Raising a lower bound with T1 and T2 operators, a few at a time: 4 electrons in 4 orbitals of pyridazine with its C6–H10 bond stretched to 1.95 Å

Pyridazine (C₄H₄N₂, SMILES c1ccnnc1, with its heavy atoms numbered from the left), with its C6–H10 bond stretched from 1.08 to 1.95 Å. Bond lengths in Å: N4–N5 1.30; N5–C6 1.32; C1–C6 1.39. We keep 4 electrons in 4 localized RHF/6-31G orbitals, and freeze the other 38. Filled in the mean field: 1 = σ(C6–H10), 2 = π(N4–N5–C6). Empty: 3 = π*(C1–C6–N5), 4 = σ*(C6–H10).

Let a_p and b_p remove an up and a down electron from orbital p, and E_pq = a_p†a_q + b_p†b_q. Then H = Σ h_pq E_pq + ½ Σ (pq|rs) (E_pq E_rs − δ_qr E_ps) is defined by these rounded integrals, with h_pq = h_qp and (pq|rs) = (qp|rs) = (rs|pq). Any others are set to zero. That can drop small repulsion integrals, apart from their mean field, which we add to h. With that and the rounding, this H is only a model of the active space. Energies are in millihartree.
h11 = −1471, h22 = −1470, h33 = −1110, h44 = −1228, h14 = −160, h23 = 45
(11|11) = 491, (11|22) = 264, (11|33) = 331, (11|44) = 491, (22|22) = 444, (22|33) = 396, (22|44) = 279, (33|33) = 457, (33|44) = 348, (44|44) = 523
(12|12) = 7, (13|13) = 18, (14|14) = 169, (23|23) = 91, (24|24) = 6, (34|34) = 18
(11|14) = 15, (11|23) = −55, (22|14) = 75, (22|23) = 55, (33|14) = 114, (33|23) = −20, (44|14) = 6, (44|23) = −56
(12|13) = −10, (12|24) = 6, (12|34) = −10, (13|24) = −9, (13|34) = 17, (14|23) = −32, (24|34) = −9

E₀ is the lowest energy of this finite-basis H for N↑ = 2 up and N↓ = 2 down electrons. Write u_p = a_p†a_p and d_p = b_p†b_p for the occupations. ⟨H⟩ is linear in the moments, the expectation values of normal-ordered products, which make up the reduced density matrices (RDMs). As H is real, we can take the state to be real, so that a product and its adjoint have the same moment. We also average every state over exchanging up and down, so that ⟨d1⟩ = ⟨u1⟩ and so on. Minimizing ⟨H⟩ over all values of the moments that meet a chosen set of necessary conditions is a semidefinite program, and gives a lower bound (the variational 2-RDM method, or bootstrap).

The N-representability conditions that we impose are:
- Sum rules: ⟨(N↑ − 2)X⟩ = ⟨(N↓ − 2)X⟩ = 0, where X is 1, a_p†a_q or b_p†b_q.
- The square O†O has ⟨O†O⟩ ≥ 0 for every real combination O of the operators in a chosen basis, so that their moment matrix ⟨A†B⟩ is positive semidefinite. It has a block for each way of changing N↑ and N↓, up to exchanging them: a†a (with b†b and 1), a†b, aa, ba, a†a†, a†b†, a and a†. Complete blocks give the P (pair), Q (hole pair) and G (particle–hole) conditions.

For a cubic operator O, the three-body terms cancel in the anticommutator {O†, O} = O†O + OO†, which we take as its square. So ⟨{O†, O}⟩ ≥ 0 is one more condition on the same moments (Erdahl). Cubic operators in the basis get blocks of their own, with entries ⟨{A†, B}⟩. The blocks are a†aa (with b†ba) and b†aa, which if complete give the T2 condition, and aaa and baa, which give T1. As in the T2′ condition, block a†aa can also take linear operators L′ and L″, through ⟨(O + L′)†(O + L′) + (O + L″)(O + L″)†⟩ ≥ 0. We still write this as ⟨{O†, O}⟩, counting L′ and L″ among O's terms and marking them, as in a1′ and a1″.

This H is small enough to diagonalize, so we do that first. To make a trial state, we take the main kets of the exact lowest state, and optimize and round their amplitudes. This trial state, which we don't normalize, gives an upper bound. In its kets, pq creates the singlet pair a_p†b_q† + a_q†b_p†, and pp creates a_p†b_p†.
ψ = 1000|11 22⟩ − 267|22 44⟩ − 94|11 33⟩ + 26|33 44⟩ − 23|12 34⟩ − 15|11 23⟩ − 12|22 33⟩ + 7|14 23⟩ − 5|14 22⟩ + 5|14 33⟩
Its energy is U ≈ −3961.538, and its correlation energy, counted from its first ket, is 57. The orbitals hold 1.86, 1.98, 0.02 and 0.14 electrons. By the gap we mean U minus the lower bound, and by a gain or loss a rise or fall of the lower bound. We also use E₀ to judge our progress and decide when to stop.

We start with every linear and quadratic operator in the basis. The bound is then −3963.034.

At each step we look for single operators or small groups that would rule out the current minimizer, and shortlist them, mainly by cheap estimates that use ψ. We try each candidate by solving again, and keep the one that raises the bound most per operator. Those that we show or work through are picked afterwards: the winner, and a sample that favours large gains and violations. Choices are made before rounding, and ties or very near ties are broken arbitrarily. Gains, losses and computed bounds follow from the rounded gaps, so a very small gain or loss shows as zero. Moments, matrix entries, weights and other diagnostics are each rounded from unrounded values, so they can disagree in the last digits, or show as zero when small. Numbers are computed in floating point unless they are called proved. Proved bounds are rounded outwards, and the windows between them come from the printed numbers, as do percentages. By the minimizer we mean the optimal moments, taken near their analytic centre if they aren't unique.

The dual solution is a certificate: it writes ⟨H⟩ as the bound plus nonnegative terms, such as weighted squares. A term's slack is its value in ψ, so the slacks add up to the gap and show where the bound, or ψ, falls short. In a tight certificate, an operator's square can therefore have a large weight only if the operator nearly annihilates ψ. A certificate's split into squares isn't unique, so squares that we quote in different places can come from different splits. If a square averages to −v at the minimizer, forcing it up to zero should raise the bound by about kv²/2, where k is its stiffness. A new operator often gains more than that, since it allows other squares too. One extra solve gives the stiffness of every square: 1/k = gᵀ(∇²Φ)⁻¹g, where g is the gradient of that average with respect to the independent moments, and Φ = −μ Σ log det is the interior-point solver's barrier, summed over the blocks and scalar inequalities, at the central path's point with μ = gap/200.

Step 1. The gap is 1.496. We try 22 candidates, and show 8.
Slack in each block or other part of the certificate, leaving out any that rounds to zero: a†a 0.98, a†b 0.09, aa 0.03, ba 0.24, a†a† 0.03, a†b† 0.13.
The off-diagonal moments that lower the minimizer's energy most, relative to ψ, are ⟨a2†b2†b3a3⟩ = −0.100 (−0.093 in ψ; coefficient 182 in ⟨H⟩, counting every term with this moment), ⟨a1†b2†b3a4⟩ = 0.036 (0.028 in ψ; coefficient −128 in ⟨H⟩) and ⟨a1†b1†b3a3⟩ = −0.029 (−0.011 in ψ; coefficient 36 in ⟨H⟩).
add | lowest eigenvector of the enlarged matrix | eigenvalue −v | eigenvector's square in ψ | k | kv²/2 | gain
a4†a3a1, b1†b2a1, b4†b3a1 | b1†b2a1 − 0.2 b4†b3a1 − 0.1 a4†a3a1 | −0.0025 | 0.00081 | 93000 | 0.29 | 0.270
b1†a4a3, b3†a3a2, b4†a3a1, b4†a4a2 | 0.6 b3†a3a2 − 0.6 b4†a4a2 + 0.5 b4†a3a1 + 0.08 b1†a4a3 | −0.0032 | 0.00022 | 130000 | 0.67 | 0.678
b3†a3a2, b4†a3a1 | b3†a3a2 + 0.1 b4†a3a1 | −0.0014 | 0.00027 | 490000 | 0.48 | 0.332
b3†a3a2, b4†a3a1, b4†a4a2 | 0.7 b3†a3a2 − 0.7 b4†a4a2 + 0.2 b4†a3a1 | −0.0024 | 0.00067 | 140000 | 0.40 | 0.457
b1a2a1, b4a3a1, b3a4a1, b4a4a2 | 0.6 b3a4a1 + 0.6 b4a3a1 − 0.5 b4a4a2 + 0.08 b1a2a1 | −0.0032 | 0.00022 | 130000 | 0.67 | 0.678
b4a3a1, b3a4a1, b4a4a2 | 0.7 b3a4a1 + 0.7 b4a3a1 − 0.2 b4a4a2 | −0.0024 | 0.00067 | 140000 | 0.40 | 0.457
b3a4a1, b4a4a2 | b3a4a1 − 0.1 b4a4a2 | −0.0014 | 0.00027 | 490000 | 0.48 | 0.332
b4a4a1 | b4a4a1 | −0.000094 | 0.00013 | 670000 | 0.003 | 0.014
We keep b1†a4a3, b3†a3a2, b4†a3a1 and b4†a4a2. To see why b4†a3a1 and b1†a4a3 go together, note that (b4†a3a1)†|22 44⟩ = (b1†a4a3)†|11 22⟩. These kets have amplitudes −267 and 1000 in ψ, so they cancel in the adjoint of b4†a3a1 + 0.27 b1†a4a3. Its square averages to 0.0072 in ψ, against 0.074 for b4†a3a1 alone. The new certificate has b1†a4a3 in the square of b3†a3a2 − 0.82 b4†a4a2 + 0.59 b4†a3a1 + 0.1 b1†a4a3, with weight 173.

Step 2. The gap is 0.818. We try 22 candidates, and show 8.
Slack by part: a†a 0.44, a†b 0.09, aa 0.03, ba 0.11, a†a† 0.02, a†b† 0.09, b†aa 0.04.
Terms with most slack, taking at most one from each block: the square of a1†a4 + b1†b4 − 0.42 a2†a3 + 0.69 + … with weight 155 has 0.21; the square of b3a3 − 0.13 b3a2 − 0.13 b2a3 + 0.09 b2a2 + … with weight 289 has 0.09; the square of a2†b3† − a3†b2† − 0.23 a1†b4† + 0.23 a4†b1† with weight 63 has 0.05.
(a) The minimizer has ⟨u3d4⟩ = 0.0030 (0.0020 in ψ) and ⟨a3†b3†b4a4⟩ = 0.008 (0.003 in ψ; coefficient 36 in ⟨H⟩). For A = b3†a4a1 and B = b4†a3a1,
⟨{A†, A}⟩ = ⟨u3⟩ + ⟨u1u4⟩ − ⟨u1d3⟩ − ⟨u3d4⟩ = 0
⟨{A†, B}⟩ = −⟨a3†b3†b4a4⟩ = −0.0081, ⟨{B†, B}⟩ = ⟨u4⟩ + ⟨u1u3⟩ − ⟨u1d4⟩ − ⟨u3d4⟩ = 0.07
So O = A + 0.1B has ⟨{O†, O}⟩ = −0.00092, against 0.00028 in ψ.
Adding b3†a4a1 would give the enlarged matrix the lowest eigenvalue −0.0012, whose eigenvector's square has stiffness 190000, which suggests a gain of 0.14. It gains 0.242.
(b) The minimizer has ⟨a1†b1†b3a3⟩ = −0.028 (−0.011 in ψ; coefficient 36 in ⟨H⟩). For A = b1a4a1, B = b1a3a2 and C = b3a4a3,
⟨{A†, A}⟩ = 1 − 2⟨u1⟩ − ⟨u4⟩ + ⟨u1u4⟩ + ⟨u1d1⟩ + ⟨u1d4⟩ = −0.0001
⟨{A†, B}⟩ = ⟨a1†a4†a3a2⟩ = 0.0003, ⟨{B†, B}⟩ = 1 − ⟨u1⟩ − ⟨u2⟩ − ⟨u3⟩ + ⟨u1d2⟩ + ⟨u1d3⟩ + ⟨u2u3⟩ = 0.001
⟨{A†, C}⟩ = ⟨a1†b1†b3a3⟩ = −0.028, ⟨{B†, C}⟩ = −⟨a1†b2†b4a3⟩ = −0.023, ⟨{C†, C}⟩ = 1 − 2⟨u3⟩ − ⟨u4⟩ + ⟨u3u4⟩ + ⟨u3d3⟩ + ⟨u3d4⟩ = 0.92
So O = A + 0.3B + 0.04C has ⟨{O†, O}⟩ = −0.0012, against 0.00044 in ψ.
Adding b1a4a1, b1a3a2 and b3a4a3 would give eigenvalue −0.0011 and stiffness 250000, so we expect 0.15. They gain 0.129, and separately they gain 0.006, 0.000 and 0.000.
(c) The minimizer has ⟨u3⟩ = 0.0116 (0.0105 in ψ) and ⟨a1†b1†b3a3⟩ = −0.028 (−0.011 in ψ; coefficient 36 in ⟨H⟩). For A = b3a3a2 and B = b1a2a1,
⟨{A†, A}⟩ = 1 − ⟨u2⟩ − 2⟨u3⟩ + ⟨u2u3⟩ + ⟨u2d3⟩ + ⟨u3d3⟩ = 0
⟨{A†, B}⟩ = −⟨a1†b1†b3a3⟩ = 0.028, ⟨{B†, B}⟩ = 1 − 2⟨u1⟩ − ⟨u2⟩ + ⟨u1u2⟩ + ⟨u1d1⟩ + ⟨u1d2⟩ = 0.92
So O = A − 0.03B has ⟨{O†, O}⟩ = −0.00085, against 0.00030 in ψ.
Adding b1a2a1 and b3a3a2 would give eigenvalue −0.00085 and stiffness 650000, so we expect 0.23. They gain 0.223, and separately they gain 0.000 and 0.000.
Gains from other candidates: b1†a3a2 and b3†a2a1 → 0.119; b2†a3a2 → 0.017; b1a4a1 → 0.006; b1a4a1 and b3a4a3 → 0.119; b3a3a2 and b4a4a2 → 0.219.
We keep b3†a4a1, which takes two electrons from σ(C6–H10) and σ*(C6–H10) and puts one into π*(C1–C6–N5). Since b3†a4a1 takes an electron from the nearly empty σ*(C6–H10), and its adjoint takes an electron from the nearly empty π*(C1–C6–N5), both nearly annihilate ψ, and its square averages to only 0.0001 there. The new certificate has b3†a4a1 in the square of b3†a4a1 − 0.06 b3†a3a2 − 0.03 b4†a4a2 − 0.011 b1†a4a3 + …, with weight 482, and its cross terms with b3†a4a1 supply 11 of the coefficient 36 of ⟨a1†b1†b3a3⟩ in ⟨H⟩.

Step 3. The gap is 0.576. We try 22 candidates, and show 9.
Slack by part: a†a 0.39, a†b 0.03, ba 0.05, a†b† 0.05, b†aa 0.06.
Terms with most slack: the square of a1†a4 + b1†b4 − 0.37 u4 + 0.72 + … with weight 156 has 0.22.
(a) The minimizer has ⟨u3d4⟩ = 0.0024 (0.0020 in ψ) and ⟨a3†b3†b4a4⟩ = 0.0050 (0.0030 in ψ; coefficient 36 in ⟨H⟩). For A = b3†a4a1, B = b4†a4a3 and C = b4†a3a1,
⟨{A†, A}⟩ = ⟨u3⟩ + ⟨u1u4⟩ − ⟨u1d3⟩ − ⟨u3d4⟩ = 0.00034
⟨{A†, B}⟩ = −⟨a1†b4†b3a3⟩ = 0.00013, ⟨{B†, B}⟩ = ⟨u4⟩ + ⟨u3u4⟩ − ⟨u3d4⟩ − ⟨u4d4⟩ = 0.00045
⟨{A†, C}⟩ = −⟨a3†b3†b4a4⟩ = −0.0050, ⟨{B†, C}⟩ = −⟨u3a1†a4⟩ + ⟨d4a1†a4⟩ = 0.0035, ⟨{C†, C}⟩ = ⟨u4⟩ + ⟨u1u3⟩ − ⟨u1d4⟩ − ⟨u3d4⟩ = 0.075
So O = A − 0.7B + 0.1C has ⟨{O†, O}⟩ = −0.00036, against 0.00018 in ψ.
Adding b4†a4a3 would give eigenvalue −0.00052 and stiffness 110000, so we expect 0.015. It gains 0.029.
(b) The minimizer has ⟨a1†a3†a4a2⟩ = 0.0113 (0.0099 in ψ; coefficient 88 in ⟨H⟩) and ⟨d1a1†a4⟩ = −0.0083 (−0.0056 in ψ; coefficient 60 in ⟨H⟩). For A = b4†a4a2, B = b1†a3a1, C = b4†a3a1 and D = b1†a4a3,
⟨{A†, A}⟩ = ⟨u4⟩ + ⟨u2u4⟩ − ⟨u2d4⟩ − ⟨u4d4⟩ = 0.00202
⟨{A†, B}⟩ = 0, ⟨{B†, B}⟩ = ⟨u1⟩ + ⟨u1u3⟩ − ⟨u1d1⟩ − ⟨u1d3⟩ = 0.0022
⟨{A†, C}⟩ = ⟨a1†a3†a4a2⟩ = 0.01126, ⟨{B†, C}⟩ = ⟨a1†a4⟩ − ⟨d1a1†a4⟩ − ⟨d3a1†a4⟩ = 0.00412, ⟨{C†, C}⟩ = ⟨u4⟩ + ⟨u1u3⟩ − ⟨u1d4⟩ − ⟨u3d4⟩ = 0.0746
⟨{A†, D}⟩ = −⟨a1†b2†b3a4⟩ = −0.0321, ⟨{B†, D}⟩ = ⟨d1a1†a4⟩ − ⟨u3a1†a4⟩ = −0.0072, ⟨{C†, D}⟩ = ⟨a1†b1†b4a4⟩ = −0.2487, ⟨{D†, D}⟩ = ⟨u1⟩ − ⟨u1d3⟩ − ⟨u1d4⟩ + ⟨u3u4⟩ = 0.922
So O = A + 0.5B − 0.5C − 0.1D has ⟨{O†, O}⟩ = −0.00061, against 0.00026 in ψ.
Adding b1†a3a1 would give eigenvalue −0.00046 and stiffness 590000, so we expect 0.062. It gains 0.077.
(c) The minimizer has ⟨u3⟩ = 0.0111 (0.0105 in ψ). For A = b2a3a2,
⟨{A†, A}⟩ = 1 − 2⟨u2⟩ − ⟨u3⟩ + ⟨u2u3⟩ + ⟨u2d2⟩ + ⟨u2d3⟩ = −0.00028
So O = A has ⟨{O†, O}⟩ = −0.00028, against 0.00013 in ψ.
Adding b2a3a2 would give eigenvalue −0.00028 and stiffness 490000, so we expect 0.019. It gains 0.014.
Gains from other candidates: b1†a2a1 → 0.039; b1†a4a1, b3†a3a1 and b3†a4a3 → 0.061; b2†a4a2 and b3†a4a3 → 0.053; b4†a3a2 → 0.002; b3a2a1 and b2a3a1 → 0.053; b1a3a1, b2a3a2 and b4a4a3 → 0.053.
We keep b1†a3a1, which takes two electrons from σ(C6–H10) and π*(C1–C6–N5) and puts one into σ(C6–H10).

Step 4. The gap is 0.499. We try 22 candidates.
Off the diagonal, the energy is lowered most by ⟨a1†b2†b3a4⟩ = 0.0318 (0.0283 in ψ; coefficient −128 in ⟨H⟩), ⟨d2a2†a3⟩ = −0.0157 (−0.0140 in ψ; coefficient 220 in ⟨H⟩) and ⟨a1†a2†a4a3⟩ = −0.011 (−0.007 in ψ; coefficient 92 in ⟨H⟩).
As a check, we then solve for each operator not yet in block b†aa, with these gains: b1†a2a1 → 0.108; b1†a4a1 → 0.000; b1†a3a2 → 0.000; b1†a4a2 → 0.015; b2†a2a1 → 0.000; b2†a3a1 → 0.000; b2†a4a1 → 0.067; b2†a3a2 → 0.003; b2†a4a2 → 0.000; b2†a4a3 → 0.000; b3†a2a1 → 0.000; b3†a3a1 → 0.000; b3†a4a2 → 0.000; b3†a4a3 → 0.004; b4†a2a1 → 0.012; b4†a4a1 → 0.000; b4†a3a2 → 0.007; b4†a4a3 → 0.003.
And for each not yet in block baa: b1a2a1 → 0.000; b2a2a1 → 0.000; b3a2a1 → 0.004; b4a2a1 → 0.000; b1a3a1 → 0.000; b2a3a1 → 0.000; b3a3a1 → 0.000; b4a3a1 → 0.000; b1a4a1 → 0.000; b2a4a1 → 0.000; b3a4a1 → 0.000; b4a4a1 → 0.007; b1a3a2 → 0.000; b2a3a2 → 0.016; b3a3a2 → 0.000; b4a3a2 → 0.000; b1a4a2 → 0.000; b2a4a2 → 0.000; b3a4a2 → 0.000; b4a4a2 → 0.000; b1a4a3 → 0.000; b2a4a3 → 0.000; b3a4a3 → 0.000; b4a4a3 → 0.000.
The best of these is also the best of our candidates. We keep b1†a2a1, which takes two electrons from σ(C6–H10) and π(N4–N5–C6) and puts one into σ(C6–H10).

Step 5. The gap is 0.391. We try 23 candidates, and show 9.
Slack by part: a†a 0.215, a†b 0.012, ba 0.067, a†b† 0.041, b†aa 0.056.
(a) The minimizer has ⟨u3⟩ = 0.0111 (0.0105 in ψ). For A = b3a2a1 and B = b2a2a1,
⟨{A†, A}⟩ = 1 − ⟨u1⟩ − ⟨u2⟩ − ⟨u3⟩ + ⟨u1u2⟩ + ⟨u1d3⟩ + ⟨u2d3⟩ = 0.00003
⟨{A†, B}⟩ = −⟨a2†a3⟩ + ⟨d1a2†a3⟩ + ⟨d2a2†a3⟩ = −0.0146, ⟨{B†, B}⟩ = 1 − ⟨u1⟩ − 2⟨u2⟩ + ⟨u1u2⟩ + ⟨u1d2⟩ + ⟨u2d2⟩ = 0.92
So O = A + 0.02B has ⟨{O†, O}⟩ = −0.00019, against 0.00011 in ψ.
Adding b2a2a1 and b3a2a1 would give eigenvalue −0.00020 and stiffness 480000, so we expect 0.010. They gain 0.009, though neither helps alone.
(b) The minimizer has ⟨u3a1†a4⟩ = −0.0012 (−0.0004 in ψ; coefficient 388 in ⟨H⟩) and ⟨a1†a3†a4a2⟩ = 0.0108 (0.0099 in ψ; coefficient 88 in ⟨H⟩). For A = b4†a4a3, B = b4†a4a2, C = b4†a3a1 and D = b1†a4a3,
⟨{A†, A}⟩ = ⟨u4⟩ + ⟨u3u4⟩ − ⟨u3d4⟩ − ⟨u4d4⟩ = 0.00037
⟨{A†, B}⟩ = ⟨u4a2†a3⟩ − ⟨d4a2†a3⟩ = 0.00007, ⟨{B†, B}⟩ = ⟨u4⟩ + ⟨u2u4⟩ − ⟨u2d4⟩ − ⟨u4d4⟩ = 0.00208
⟨{A†, C}⟩ = −⟨u3a1†a4⟩ + ⟨d4a1†a4⟩ = 0.00264, ⟨{B†, C}⟩ = ⟨a1†a3†a4a2⟩ = 0.01084, ⟨{C†, C}⟩ = ⟨u4⟩ + ⟨u1u3⟩ − ⟨u1d4⟩ − ⟨u3d4⟩ = 0.0747
⟨{A†, D}⟩ = ⟨a1†a4⟩ − ⟨d3a1†a4⟩ − ⟨d4a1†a4⟩ = −0.0036, ⟨{B†, D}⟩ = −⟨a1†b2†b3a4⟩ = −0.0311, ⟨{C†, D}⟩ = ⟨a1†b1†b4a4⟩ = −0.2486, ⟨{D†, D}⟩ = ⟨u1⟩ − ⟨u1d3⟩ − ⟨u1d4⟩ + ⟨u3u4⟩ = 0.922
So O = A + 0.8B − 0.45C − 0.1D has ⟨{O†, O}⟩ = −0.00070, against 0.00021 in ψ.
Adding b4†a4a3 would give eigenvalue −0.00055 and stiffness 230000, so we expect 0.035. It gains 0.053.
(c) The minimizer has ⟨u4⟩ = 0.0684 (0.0678 in ψ) and ⟨d1a1†a4⟩ = −0.0048 (−0.0056 in ψ; coefficient 60 in ⟨H⟩). For A = b4a4a1 and B = b1a4a1,
⟨{A†, A}⟩ = 1 − ⟨u1⟩ − 2⟨u4⟩ + ⟨u1u4⟩ + ⟨u1d4⟩ + ⟨u4d4⟩ = 0.00014
⟨{A†, B}⟩ = −⟨a1†a4⟩ + ⟨d1a1†a4⟩ + ⟨d4a1†a4⟩ = 0.00030, ⟨{B†, B}⟩ = 1 − 2⟨u1⟩ − ⟨u4⟩ + ⟨u1u4⟩ + ⟨u1d1⟩ + ⟨u1d4⟩ = 0.00020
So O = A − 0.9B has ⟨{O†, O}⟩ = −0.00024, against 0.00024 in ψ.
Adding b1a4a1 and b4a4a1 would give eigenvalue −0.00013 and stiffness 4400000, so we expect 0.037. They gain 0.024, though neither helps alone.
Gains from other candidates: b1†a4a2 → 0.012; b2†a2a1, b3†a2a1 and b4†a4a1 → 0.005; b2†a4a1 → 0.034; b3a2a1 and b4a3a2 → 0.006; b1a4a1 and b3a4a3 → 0.006; b2a3a2 and b1a4a2 → 0.008.
We keep b4†a4a3, which takes two electrons from π*(C1–C6–N5) and σ*(C6–H10) and puts one into σ*(C6–H10).

Step 6. The gap is 0.338. We try 22 candidates, and show 7.
Terms with most slack: the square of a2†a3 + b2†b3 − 0.53 a1†a4 − 0.53 b1†b4 + … with weight 155 has 0.09; the square of b4a3 + b3a4 + 0.15 b3a1 + 0.15 b1a3 + … with weight 47 has 0.06; the square of b3†a4a1 − 0.3 b4†a4a2 − 0.22 b1†a2a1 + 0.2 b4†a3a1 + … with weight 424 has 0.031.
add | eigenvector | −v | in ψ | k | kv²/2 | gain
b2†a4a1 | 0.9 b2†a4a1 − 0.3 b1†a2a1 + 0.3 b3†a4a1 − 0.3 b4†a4a2 + … | −0.00034 | 0.000084 | 300000 | 0.017 | 0.045
b2†a3a2 | 0.7 b4†a4a3 + 0.5 b2†a3a2 − 0.3 b1†a2a1 − 0.3 b3†a3a2 + … | −0.00022 | 0.000053 | 250000 | 0.006 | 0.017
b4†a2a1 | 0.7 b3†a3a2 + 0.6 b1†a2a1 + 0.3 b1†a3a1 + 0.01 b4†a2a1 + … | −0.000049 | 0.000048 | 4800000 | 0.006 | 0.010
b3a2a1, b4a3a2 | 0.9 b3a2a1 − 0.4 b4a3a2 | −0.00021 | 0.00017 | 330000 | 0.007 | 0.007
b1a4a1, b4a4a1 | 0.8 b4a4a1 − 0.6 b1a4a1 | −0.00020 | 0.00013 | 4600000 | 0.092 | 0.045
b2a3a2 | b2a3a2 | −0.000021 | 0.00013 | 530000 | <0.001 | 0.000
b2a3a2, b1a4a3 | 0.8 b2a3a2 − 0.5 b1a4a3 | −0.00019 | 0.000083 | 340000 | 0.006 | 0.006
We keep b2†a4a1, which takes two electrons from σ(C6–H10) and σ*(C6–H10) and puts one into π(N4–N5–C6). Since b2†a4a1 puts an electron into the nearly full π(N4–N5–C6), and its adjoint puts an electron into the nearly full σ(C6–H10), both nearly annihilate ψ, and its square averages to only 0.0001 there. The new certificate has b2†a4a1 in the square of b3†a4a1 + 0.55 b2†a4a1 + 0.18 b3†a3a2 + 0.04 b4†a3a1 + …, with weight 384, and its cross terms with b2†a4a1 supply −18 of the coefficient −36 of ⟨a2†b3†b4a4⟩ in ⟨H⟩.

Step 7. The gap is 0.293. We try 22 candidates, and show 10.
(a) The minimizer has ⟨d1a1†a4⟩ = −0.0045 (−0.0056 in ψ; coefficient 60 in ⟨H⟩) and ⟨u4⟩ = 0.0681 (0.0678 in ψ). For A = b1a4a1 and B = b4a4a1,
⟨{A†, A}⟩ = 1 − 2⟨u1⟩ − ⟨u4⟩ + ⟨u1u4⟩ + ⟨u1d1⟩ + ⟨u1d4⟩ = 0.00020
⟨{A†, B}⟩ = −⟨a1†a4⟩ + ⟨d1a1†a4⟩ + ⟨d4a1†a4⟩ = 0.00037, ⟨{B†, B}⟩ = 1 − ⟨u1⟩ − 2⟨u4⟩ + ⟨u1u4⟩ + ⟨u1d4⟩ + ⟨u4d4⟩ = 0.00022
So O = A − B has ⟨{O†, O}⟩ = −0.00032, against 0.00027 in ψ.
Adding b1a4a1 and b4a4a1 would give eigenvalue −0.00016 and stiffness 3500000, so we expect 0.045. They gain 0.018, though neither helps alone.
(b) The minimizer has ⟨u1a2†a3⟩ = −0.0135 (−0.0126 in ψ; coefficient −180 in ⟨H⟩). For A = b1†a2a1, B = b1†a3a1, C = b3†a3a2 and D = b1†a4a2,
⟨{A†, A}⟩ = ⟨u1⟩ + ⟨u1u2⟩ − ⟨u1d1⟩ − ⟨u1d2⟩ = 0.000229
⟨{A†, B}⟩ = ⟨u1a2†a3⟩ − ⟨d1a2†a3⟩ = −0.000343, ⟨{B†, B}⟩ = ⟨u1⟩ + ⟨u1u3⟩ − ⟨u1d1⟩ − ⟨u1d3⟩ = 0.00201
⟨{A†, C}⟩ = ⟨a1†b3†b1a3⟩ = −0.000345, ⟨{B†, C}⟩ = −⟨a1†b2†b1a3⟩ = −0.00035, ⟨{C†, C}⟩ = ⟨u3⟩ + ⟨u2u3⟩ − ⟨u2d3⟩ − ⟨u3d3⟩ = 0.00104
⟨{A†, D}⟩ = ⟨d1a1†a4⟩ − ⟨u2a1†a4⟩ = −0.00161, ⟨{B†, D}⟩ = ⟨a1†a3†a4a2⟩ = 0.01069, ⟨{C†, D}⟩ = −⟨a1†b3†b4a3⟩ = 0.0005, ⟨{D†, D}⟩ = ⟨u1⟩ − ⟨u1d2⟩ − ⟨u1d4⟩ + ⟨u2u4⟩ = 0.075
So O = A + 0.6B + 0.5C − 0.07D has ⟨{O†, O}⟩ = −0.000094, against 0.000070 in ψ.
Adding b1†a4a2 would give eigenvalue −0.00010 and stiffness 3000000, so we expect 0.015. It gains 0.022.
Gains from other candidates: b1†a4a1, b2†a2a1 and b3†a2a1 → 0.004; b2†a3a2 → 0.009; b4†a2a1 → 0.016; b3a2a1 and b2a3a1 → 0.000; b4a2a1 and b2a4a1 → 0.000; b1a4a1 and b3a4a3 → 0.000; b4a3a2 and b2a4a3 → 0.001; b4a3a2, b2a4a3 and b3a4a3 → 0.008.
We keep b1†a4a2, which takes two electrons from π(N4–N5–C6) and σ*(C6–H10) and puts one into σ(C6–H10).

Step 8. The gap is 0.271. We try 14 candidates.
As a check, we then solve for each operator not yet in block b†aa, with these gains: b1†a4a1 → 0.000; b1†a3a2 → 0.000; b2†a2a1 → 0.000; b2†a3a1 → 0.000; b2†a3a2 → 0.030; b2†a4a2 → 0.000; b2†a4a3 → 0.000; b3†a2a1 → 0.000; b3†a3a1 → 0.000; b3†a4a2 → 0.000; b3†a4a3 → 0.000; b4†a2a1 → 0.029; b4†a4a1 → 0.000; b4†a3a2 → 0.000.
The best of these is also the best of our candidates. We keep b2†a3a2, which takes two electrons from π(N4–N5–C6) and π*(C1–C6–N5) and puts one into π(N4–N5–C6). The new certificate has b2†a3a2 in the square of b3†a3a2 + 0.75 b2†a4a1 − 0.7 b2†a3a2 − 0.1 b1†a4a2 + …, with weight 211, and its cross terms with b2†a3a2 supply −29 of the coefficient −40 of ⟨a1†b3†b4a2⟩ in ⟨H⟩.

Step 9. The gap is 0.241. We try 14 candidates, and show 7.
Terms with most slack: the square of a2†a3 + b2†b3 − 0.25 a1†a4 − 0.47 + … with weight 234 has 0.08; the square of b4a3 + b3a4 + 0.13 b3a1 + 0.13 b1a3 + … with weight 58 has 0.07.
add | eigenvector | −v | in ψ | k | kv²/2 | gain
b1†a4a1, b3†a4a3, b4†a4a1 | 0.8 b3†a4a3 − 0.5 b4†a4a1 − 0.3 b1†a4a1 | −0.00021 | 0.00012 | 410000 | 0.009 | 0.009
b3†a4a2, b3†a4a3, b4†a4a1 | 0.7 b4†a4a1 − 0.7 b3†a4a3 + 0.06 b3†a4a2 | −0.00021 | 0.000049 | 330000 | 0.007 | 0.006
b3†a4a3, b4†a4a1 | 0.9 b3†a4a3 − 0.5 b4†a4a1 | −0.000064 | 0.00019 | 420000 | 0.001 | 0.001
b4†a2a1 | 0.6 b1†a3a1 + 0.4 b1†a2a1 − 0.4 b2†a3a2 − 0.05 b4†a2a1 + … | −0.00013 | 0.000024 | 2700000 | 0.023 | 0.023
b3a2a1, b3a3a1, b4a3a2 | 0.7 b4a3a2 − 0.7 b3a2a1 − 0.06 b3a3a1 | −0.00021 | 0.000049 | 330000 | 0.007 | 0.006
b3a2a1, b4a3a2 | 0.9 b3a2a1 − 0.5 b4a3a2 | −0.000064 | 0.00019 | 420000 | 0.001 | 0.001
b1a4a1, b4a4a1 | 0.7 b4a4a1 − 0.7 b1a4a1 | −0.00014 | 0.00013 | 1900000 | 0.019 | 0.009
We keep b4†a2a1, which takes two electrons from σ(C6–H10) and π(N4–N5–C6) and puts one into σ*(C6–H10). Note that b1†a4a2|22 44⟩ = b4†a2a1|11 22⟩. These kets have amplitudes −267 and 1000 in ψ, so they cancel in b1†a4a2 + 0.27 b4†a2a1. Its square averages to 0.0072 in ψ, against 0.074 for b1†a4a2 alone.

Step 10. The gap is 0.218. We try 10 candidates, and show 6.
Gains from some candidates: b1†a4a1, b3†a4a2, b3†a4a3 and b4†a4a1 → 0.006; b1†a4a1, b3†a4a3 and b4†a4a1 → 0.001; b3a2a1, b3a3a1, b1a3a2 and b4a3a2 → 0.006; b3a2a1, b1a3a2 and b4a3a2 → 0.001; b3a3a1 and b4a4a1 → 0.000; b1a4a1 and b4a4a1 → 0.001.
A larger group can help where its members can't. So when progress is slow, we may also add many of a block's operators at once, and repeatedly drop those that the certificate needs least. Of the groups along the way that are small enough for one step (never over 14) and keep over 15% of the gain that the pruning starts with, we take the one that gains most per operator. Blocks that are hardly violated or lack fewer than four operators are left out. A dash means that the operators added gain too little to be worth pruning, or that pruning left no such group. In block a†aa the pruning starts from only 64 of the missing operators.
block | lowest eigenvalue if complete | missing operators | gain from all | group left by pruning | its gain | per operator
a†aa | −0.00062 | 96 | 0.173 | u1a2, a1†a4a3, u2a3, a4†a2a1, a4†a3a1, d1a2, d1a3, b3†b2a2, b4†b2a1, b4†b3a1, b4†b1a2, b4†b1a3, d4a3, a3′ | 0.030 | 0.0021
b†aa | −0.00036 | 12 | 0.096 | b1†a4a1, b2†a3a1, b2†a4a3, b3†a2a1, b3†a3a1, b3†a4a2, b3†a4a3, b4†a4a1 | 0.086 | 0.011
baa | −0.00036 | 24 | 0.096 | b2a2a1, b3a2a1, b3a3a1, b1a3a2, b4a3a2, b2a4a2, b3a4a2, b3a4a3 | 0.086 | 0.011
We keep b1†a4a1, b2†a3a1, b2†a4a3, b3†a2a1, b3†a3a1, b3†a4a2, b3†a4a3 and b4†a4a1.

Step 11. The gap is 0.132. We try 8 candidates, and show 4.
The minimizer has ⟨u1d3⟩ = 0.0095 (0.0089 in ψ). For A = b1†a3a2, B = b4†a4a1, C = b3†a3a1 and D = b3†a2a1,
⟨{A†, A}⟩ = ⟨u1⟩ − ⟨u1d2⟩ − ⟨u1d3⟩ + ⟨u2u3⟩ = 0.000147
⟨{A†, B}⟩ = 0, ⟨{B†, B}⟩ = ⟨u4⟩ + ⟨u1u4⟩ − ⟨u1d4⟩ − ⟨u4d4⟩ = 0.001027
⟨{A†, C}⟩ = −⟨a1†b1†b3a2⟩ = 0.000120, ⟨{B†, C}⟩ = −⟨a3†b4†b3a4⟩ = −0.001342, ⟨{C†, C}⟩ = ⟨u3⟩ + ⟨u1u3⟩ − ⟨u1d3⟩ − ⟨u3d3⟩ = 0.00201
⟨{A†, D}⟩ = ⟨a1†b1†b3a3⟩ = −0.01153, ⟨{B†, D}⟩ = −⟨a2†b4†b3a4⟩ = 0.0003, ⟨{C†, D}⟩ = ⟨u1a2†a3⟩ − ⟨d3a2†a3⟩ = −0.0148, ⟨{D†, D}⟩ = ⟨u3⟩ + ⟨u1u2⟩ − ⟨u1d3⟩ − ⟨u2d3⟩ = 0.922
So O = A + 0.7B + 0.6C + 0.02D has ⟨{O†, O}⟩ = −0.000049, against 0.0000071 in ψ.
Adding b1†a3a2 would give eigenvalue −0.000070 and stiffness 1800000, so we expect 0.004. It gains 0.005.
Gains from other candidates: b2†a2a1 → 0.002; b2†a4a2 → 0.002; b1a4a1, b2a4a3 and b3a4a3 → 0.000.
We keep b1†a3a2, which takes two electrons from π(N4–N5–C6) and π*(C1–C6–N5) and puts one into σ(C6–H10).

Step 12. The gap is 0.127. We try 5 candidates, and show 3.
Slack by part: a†a 0.055, a†b 0.001, ba 0.025, a†b† 0.022, b†aa 0.024.
Terms with most slack: the square of a2†a3 + b2†b3 − 0.45 a1†a4 − 0.45 b1†b4 + … with weight 121 has 0.052; the square of a1†b2† + a2†b1† − 0.07 a2†b4† − 0.07 a4†b2† + … with weight 15 has 0.015.
The minimizer has ⟨u1d3⟩ = 0.0095 (0.0089 in ψ). For A = b2†a2a1, B = b3†a3a1 and C = b4†a4a1,
⟨{A†, A}⟩ = ⟨u2⟩ + ⟨u1u2⟩ − ⟨u1d2⟩ − ⟨u2d2⟩ = 0.000349
⟨{A†, B}⟩ = −⟨a2†b3†b2a3⟩ = −0.000700, ⟨{B†, B}⟩ = ⟨u3⟩ + ⟨u1u3⟩ − ⟨u1d3⟩ − ⟨u3d3⟩ = 0.00201
⟨{A†, C}⟩ = −⟨a2†b4†b2a4⟩ = 0.000311, ⟨{B†, C}⟩ = −⟨a3†b4†b3a4⟩ = −0.001342, ⟨{C†, C}⟩ = ⟨u4⟩ + ⟨u1u4⟩ − ⟨u1d4⟩ − ⟨u4d4⟩ = 0.00103
So O = A + 0.9B + 0.9C has ⟨{O†, O}⟩ = −0.000063, against 0.0000030 in ψ.
Adding b2†a2a1 would give eigenvalue −0.000077 and stiffness 260000, so we expect 0.001. It gains 0.003.
Gains from other candidates: b2†a4a2 → 0.002; b4†a3a2 → 0.002.
We keep b2†a2a1, which takes two electrons from σ(C6–H10) and π(N4–N5–C6) and puts one into π(N4–N5–C6).

Step 13. The gap is 0.124. We try 4 candidates, and show 3.
add | eigenvector | −v | in ψ | k | kv²/2 | gain
b2†a4a2 | 0.7 b2†a4a2 − 0.5 b1†a4a1 + 0.4 b2†a2a1 − 0.3 b4†a4a1 + … | −0.000022 | 0.0000085 | 1600000 | <0.001 | 0.000
b4†a3a2 | 0.6 b4†a3a2 − 0.5 b1†a3a2 − 0.5 b3†a4a3 − 0.2 b1†a4a1 + … | −0.000022 | 0.000014 | 2900000 | 0.001 | 0.001
b2†a4a2, b4†a3a2 | 0.6 b2†a4a2 + 0.5 b4†a3a2 − 0.4 b1†a3a2 − 0.3 b3†a4a3 + … | −0.000038 | 0.000014 | 1500000 | 0.001 | 0.002
We keep b4†a3a2, which takes two electrons from π(N4–N5–C6) and π*(C1–C6–N5) and puts one into σ*(C6–H10).

At step 13 we also tried adding many operators at once and pruning them, but got no better small group. With 23 operators added, the bound is −3961.661 and the gap is 0.123. We stop here, after trying one more step and undoing it, because its best candidate, b2†a4a2, would gain only 0.001. Adding many operators at once and pruning them gives no better small group.

To judge what completing one block would gain, we can add up kv²/2 over the negative eigenvectors that it would have at the last minimizer:
block | lowest eigenvalue | Σ kv²/2 | gain
a†aa | −0.00068 | 0.092 | 0.078
b†aa | −0.000015 | <0.001 | 0.001
aaa | 0 | 0 | 0.000
baa | −0.000015 | <0.001 | 0.001
Completing every cubic block would leave a gap of 0.045.

A cheaper search takes the candidate with the highest score per operator at each step, without trying the others. Let −v be the lowest eigenvalue that the candidate's block would have at the minimizer, and s the average in ψ of that eigenvector's square. From the same start, each score picks up to 20 operators, and stops sooner if it finds no candidate that fits. These are its picks, and the gap after each:
By the violation v: a4†a3a1, b1†b2a1 and b4†b3a1 → 1.226; b3†a4a1, b3†a3a2 and b4†a3a1 → 0.906; b4†a4a2 → 0.757; b1†a2a1 → 0.688; b1†a4a3 → 0.537; b1†a3a1 → 0.391; b4†a4a3 → 0.338; b2†a4a1 → 0.293; b2†a3a2 → 0.284; b1†a4a2 → 0.241; b4†a2a1 → 0.218; b1†a4a1, b3†a4a2, b3†a4a3 and b4†a4a1 → 0.212; b2†a4a3 → 0.199.
By the relative violation v/(v + s): b2†a4a1 → 1.477; b4†a4a3 → 1.433; b1†a3a1 → 1.420; b1†a4a2 → 1.244; b1†a2a1 → 1.237; b4†a2a1 → 0.873; b2†a3a2 → 0.532; b3†a3a2 → 0.482; b4†a4a2 → 0.400; b3†a4a1 → 0.336; b1†a4a3 → 0.291; b4†a3a1 → 0.218; b1†a4a1, b3†a4a2, b3†a4a3 and b4†a4a1 → 0.212; b4†a3a2 → 0.209; b1†a3a2 → 0.190; b2†a4a3 → 0.173; b2†a4a2 → 0.171.
By their product v²/(v + s): b1†a4a3, b3†a3a2, b4†a3a1 and b4†a4a2 → 0.818; b3†a4a1 → 0.576; b1†a2a1 → 0.537; b1†a3a1 → 0.391; b4†a4a3 → 0.338; b2†a4a1 → 0.293; b2†a3a2 → 0.284; b1†a4a2 → 0.241; b4†a2a1 → 0.218; b1†a4a1, b3†a4a2, b3†a4a3 and b4†a4a1 → 0.212; b2†a2a1, b2†a3a1 and b3†a2a1 → 0.178; b2†a4a2 → 0.165.
By the estimate kv²/2, capped at gap × v/(v + s): b3†a3a2 and b4†a3a1 → 1.164; b3†a4a1 → 0.906; b4†a4a2 → 0.757; b1†a4a3 → 0.576; b1†a3a1 → 0.499; b1†a2a1 → 0.391; b4†a4a3 → 0.338; b1a4a1 and b4a4a1 → 0.293; b4a3a2 → 0.262; b3a4a3 → 0.232; b2†a3a2 → 0.220; b2a2a1 → 0.207; b3a3a1 and b3a4a2 → 0.177; b3a2a1 → 0.162; b2a4a2 → 0.150; b4†a2a1 → 0.143; b2†a4a1 → 0.136.
The search above, which also added many operators at once and pruned them, left 0.132 after 20 operators.

The sum-of-squares certificate for the conditions that we chose, rounded to rational numbers and verified in exact arithmetic, proves E₀ ≥ −3961.662. These are some of its main squares:
weight | operator | slack
497 | b4a4 + 0.27 b1a1 + 0.06 b4a1 + 0.06 b1a4 + … | 0.009
132 | b2†b3 + 0.89 a2†a3 − 0.42 b1†b4 − 0.37 a1†a4 + … | 0.049
482 | b3†a3a1 − 0.24 b1†a4a1 − 0.23 b4†a4a1 − 0.13 b3†a4a2 + … | 0.005
350 | b4†a4a3 + 0.51 b2†a4a1 + 0.27 b1†a2a1 − 0.16 b4†a3a1 + … | 0.008
154 | b3†a3a2 + 0.77 b1†a2a1 + 0.71 b4†a4a2 − 0.27 b3†a4a1 + … | 0.006
140 | b1†a4a1 + 0.78 b4†a4a1 + 0.77 b1†a3a2 + 0.75 b3†a4a3 + … | 0.002
Note that b4a4|22 44⟩ = b1a1|11 22⟩. These kets have amplitudes −267 and 1000 in ψ, so they cancel in b4a4 + 0.27 b1a1. Its square averages to 0.00004 in ψ, against 0.066 for b4a4 alone.

With the trial state, we have proved −3961.662 ≤ E₀ ≤ −3961.538, a window of 0.124, or 0.22% of ψ's correlation energy. Our earlier diagonalization gave E₀ ≈ −3961.569, so the lower bound is off by 0.093 and the upper by 0.031.